Barta's bound for the XY model on a 13-site fragment of the triangular lattice

For 13 spins 1/2, H = Σ (−SᵢˣSⱼˣ − SᵢʸSⱼʸ) over 24 bonds: 1–3, 1–4, 2–3, 2–6, 3–4, 3–6, 3–7, 4–5, 4–7, 4–8, 5–8, 6–7, 6–9, 6–10, 7–8, 7–10, 7–11, 8–11, 8–12, 9–10, 10–11, 10–13, 11–12, 11–13. Bound the lowest energy E with total Sᶻ = 1/2, and the step from E to the lowest energy with Sᶻ = 3/2.

Bounds are rounded outwards (lower ones down, upper ones up) unless marked “about”, and the stars' minima are rounded down. Errors and the step's range come from the printed bounds.

Every exchange element is −1/2, though the graph has odd loops, so E ≥ min Hψ/ψ for any ψ > 0 on the 1716 configurations with 6 spins down. If a counts antiparallel bonds, ψ = 1 has Hψ/ψ = −0.5a. As a is at most 18 and averages 24×2×6×7/(13×12) = 168/13, −9 ≤ E ≤ −6.461.

Take ψ = tᵃ with t = 1.1. Exchanging an antiparallel bond's spins adds −½t^(the change in a) to the diagonal energy. The worst configuration at each a:
a | configurations | down spins of the worst | Hψ/ψ
18 | 1 | {3,4,6,8,10,11} | −½(12t⁻¹ + 6t⁻⁵) ≥ −7.318
17 | 18 | {3,4,6,8,9,11} | −½(t + 1 + 8t⁻¹ + t⁻² + 5t⁻³ + t⁻⁵) ≥ −7.289
16 | 114 | {1,2,7,8,9,11} | −½(2t + 2 + 12t⁻¹) ≥ −7.555
15 | 280 | {2,4,7,8,9,11} | −½(7t + 2 + 6t⁻¹) ≥ −7.578
14 | 348 | {3,4,7,8,9,11} | −½(2t³ + 6t + 2 + 4t⁻¹) ≥ −7.450
13 | 282 | {3,4,6,7,8,10} | −½(t⁵ + 8t + 2 + 2t⁻¹) ≥ −7.115
12 | 244 | {3,4,6,7,8,9} | −½(t⁵ + t³ + 2t² + 7t + t⁻¹) ≥ −6.986
11 | 222 | {4…9} | −½(t⁴ + 3t³ + t² + 4t + 2) ≥ −6.534
10 | 117 | {2,5,6,8,9,12} | −½(6t³ + 4t²) ≥ −6.413
9 | 48 | {2…7} | −½(t⁵ + t⁴ + 3t³ + t² + 3t) ≥ −5.789
8 | 24 | {1,2,3,6,9,12} | −½(2t⁵ + 2t⁴ + 4t³) ≥ −5.737
7 | 18 | {1,2,3,4,6,7} | −½(t⁵ + 2t⁴ + 4t³) ≥ −4.932
So E ≥ −7.578. Raising t worsens the row a = 15, and lowering it a = 16. Numerically, those values of a hold 26% and 15% of the true state's weight.

For comparison, a star of d bonds with Sᶻ = m has its lowest level at −Δ/4 − ½√((d+1)²/4 + (Δ² − 1)m²) if |m| ≤ (d − 1)/2, where Δ = 0 is the zz coupling. Its polarized states, at Δd/4, lie higher. H is half the sum of the stars of 2, 5 and 6 bonds around every site, with the minima −½√(1.5² − 1×0.5²), −6/4 and −½√(3.5² − 1×0.5²), so E ≥ ½(−6×0.708 − 6×1.5 − 1.733) = −7.4905.

The eigenvector certifies −6.79430 ≤ E ≤ −6.79429. Barta's and Rayleigh's bounds, each optimized, with parameters counted after symmetry and errors relative to that upper end:
  tᵃ (1 parameter): −7.573 (11%) and −6.748 (0.68%)
  a factor per bond and site (5 parameters): −7.122 (4.8%) and −6.774 (0.30%)
  + pairs at distance 2 (9 parameters): −6.920 (1.9%) and −6.7931 (0.018%)
  + all pairs (10 parameters): −6.902 (1.6%) and −6.79357 (0.011%)
Rayleigh's best t is about 1.161, and at its unrounded value Barta's bound is about −7.8.

With 5 spins down, such functions give [−6.619, −6.53581]. So by them alone the step lies between −6.619 + 6.79357 = 0.17457 and −6.53581 + 6.902 = 0.36619. That sector's eigenvector certifies [−6.53659, −6.53658], and the two eigenvectors narrow the difference to [0.2577, 0.25772].